Three lower bounds compared for a quadratic-plus-quartic potential in two dimensions

(a) A particle in two dimensions has H = −∇² + V with V = r⁴ + 4r² (ħ²/2m = 1). E₀ is its lowest energy with angular momentum ℓ = 1. Bound E₀ by a solvable potential, by a factorization and by Temple's inequality.
(b) As in (a), with V = 2r⁴ + 4r².

Bounds are rounded outwards (lower ones down, upper ones up). Gaps, percentages and ratios of misses come from the rounded numbers as printed.

(a) Writing ψ = re^(iθ)f(r) makes f a radial function in 4 dimensions, with ∇²f = f″ + 3f′/r and weight r³.

The harmonic potential V₀ = 49r²/9 has levels eₙ = (7/3)(4n + 4). Since
  V − V₀ + 169/324 = r⁴ − 13r²/9 + 169/324 = (r² − 13/18)² ≥ 0
min–max gives E₀ ≥ 28/3 − 169/324 = 2855/324.

For real W(r), integrating ‖f′ + Wf‖² by parts gives H = A†A + U, with A = d/dr + W and U = V + div W − W², where div W = W′ + 3W/r (it is enough to treat f that vanish near r = 0). As A†A ≥ 0, E₀ ≥ inf U, and a number lies under U if the difference can be written with no negative term. With W = kr² + br + a, U = (1 − k²)r⁴ − 2bkr³ + (−2ak − b² + 4)r² + (5k − 2ab)r + 4b − a² + 3a/r, and inf U is largest near a = 0.106, b = 1.91 and k = 0.461. For W = 23r²/50 + 48r/25 + 1/10,
  div W = 23r/10 + 192/25 + 3/(10r) and W² = 529r⁴/2500 + 1104r³/625 + 4723r²/1250 + 48r/125 + 1/100
  U = 1971r⁴/2500 − 1104r³/625 + 277r²/1250 + 479r/250 + 767/100 + 3/(10r)
  r(U − 911/100) = 1971r⁵/2500 − 1104r⁴/625 + 277r³/1250 + 479r²/250 − 36r/25 + 3/10 = (r − 1/2)²[(r − 7/6)²(1971r/2500 + 655317/940000) + (154587/940000)(r − 561/454)²] + 13r³/2000 + r²/2000 ≥ 0
so E₀ ≥ 911/100 = 9.11.

Let E₁ be the next level in this sector. The harmonic potential V₀ = 25r²/4 has levels eₙ = (5/2)(4n + 4). Since
  V − V₀ + 4/3 = r⁴ − 9r²/4 + 4/3 = (r² − 9/8)² + 13/192 ≥ 0
min–max gives E₁ ≥ 20 − 4/3 = 56/3. If E₁ ≥ ρ, then (H − E₀)(H − ρ) ≥ 0, so a state of mean energy η < ρ and variance σ² gives Temple's bounds η − σ²/(ρ − η) ≤ E₀ ≤ η.

For f = φ = e^(−5r²/4), (H − 10)f = (r⁴ − 9r²/4)φ. Averaging over the normalized φ², ⟨rⁿ⁺²⟩/⟨rⁿ⟩ = (n + 4)/5, so ⟨r²⟩ = 4/5, ⟨r⁴⟩ = 24/25, ⟨r⁶⟩ = 192/125 and ⟨r⁸⟩ = 384/125. Then
  (f, (H − 10)f) = ⟨r⁴ − 9r²/4⟩ = 24/25 − 9/5 = −21/25
  ‖(H − 10)f‖² = ⟨r⁸ − 9r⁶/2 + 81r⁴/16⟩ = 384/125 − 864/125 + 243/50 = 51/50
so η = 10 − 21/25 = 229/25 and σ² = 51/50 − (21/25)² = 393/1250. Thus E₀ ≥ 229/25 − (393/1250)/(56/3 − 229/25) = 13015/1426 > 9.126.

So 9.126 ≤ E₀ ≤ 9.160, a gap of 0.37% of the height above the bottom of the well. Numerically (uncertified) E₀ ≈ 9.1467. On the same scale the lower bounds 8.811, 9.110 and 9.126 miss it by 3.7%, 0.40% and 0.23%, and the upper by 0.15%. Here Temple's inequality comes 0.0367/0.0207 ≈ 1.8 times closer than the factorization.

(b) The harmonic potential V₀ = 64r²/9 has levels eₙ = (8/3)(4n + 4). Since
  V − V₀ + 98/81 = 2r⁴ − 28r²/9 + 98/81 = 2(r² − 7/9)² ≥ 0
min–max gives E₀ ≥ 32/3 − 98/81 = 766/81.

With W = kr² + br + a, U = (2 − k²)r⁴ − 2bkr³ + (−2ak − b² + 4)r² + (5k − 2ab)r + 4b − a² + 3a/r, and inf U is largest near a = 0.152, b = 1.92 and k = 0.759. For W = 3r²/4 + 77r/40 + 3/20,
  div W = 15r/4 + 77/10 + 9/(20r) and W² = 9r⁴/16 + 231r³/80 + 6289r²/1600 + 231r/400 + 9/400
  U = 23r⁴/16 − 231r³/80 + 111r²/1600 + 1269r/400 + 3071/400 + 9/(20r)
  r(U − 3963/400) = 23r⁵/16 − 231r⁴/80 + 111r³/1600 + 1269r²/400 − 223r/100 + 9/20 = (r − 1/2)²[(r − 1)²(23r/16 + 17/40) + (r − 7/6)² + 7r/1200 + 2/225] + 1/800 ≥ 0
so E₀ ≥ 3963/400 > 9.907.

The harmonic potential V₀ = 9r² has levels eₙ = 3(4n + 4). Since
  V − V₀ + 25/8 = 2r⁴ − 5r² + 25/8 = 2(r² − 5/4)² ≥ 0
min–max gives E₁ ≥ 24 − 25/8 = 167/8.

For f = φ = e^(−3r²/2), (H − 12)f = (2r⁴ − 5r²)φ. Averaging over the normalized φ², ⟨rⁿ⁺²⟩/⟨rⁿ⟩ = (n + 4)/6, so ⟨r²⟩ = 2/3, ⟨r⁴⟩ = 2/3, ⟨r⁶⟩ = 8/9 and ⟨r⁸⟩ = 40/27. Then
  (f, (H − 12)f) = ⟨2r⁴ − 5r²⟩ = 4/3 − 10/3 = −2
  ‖(H − 12)f‖² = ⟨4r⁸ − 20r⁶ + 25r⁴⟩ = 160/27 − 160/9 + 50/3 = 130/27
so η = 12 − 2 = 10 and σ² = 130/27 − 2² = 22/27. Thus E₀ ≥ 10 − (22/27)/(167/8 − 10) = 23314/2349 > 9.925.

So 9.925 ≤ E₀ ≤ 10.000, a gap of 0.75% of the height above the bottom of the well. Numerically (uncertified) E₀ ≈ 9.9582. On the same scale the lower bounds 9.456, 9.907 and 9.925 miss it by 5.0%, 0.51% and 0.33%, and the upper by 0.42%. Here Temple's inequality comes 0.0512/0.0332 ≈ 1.5 times closer than the factorization.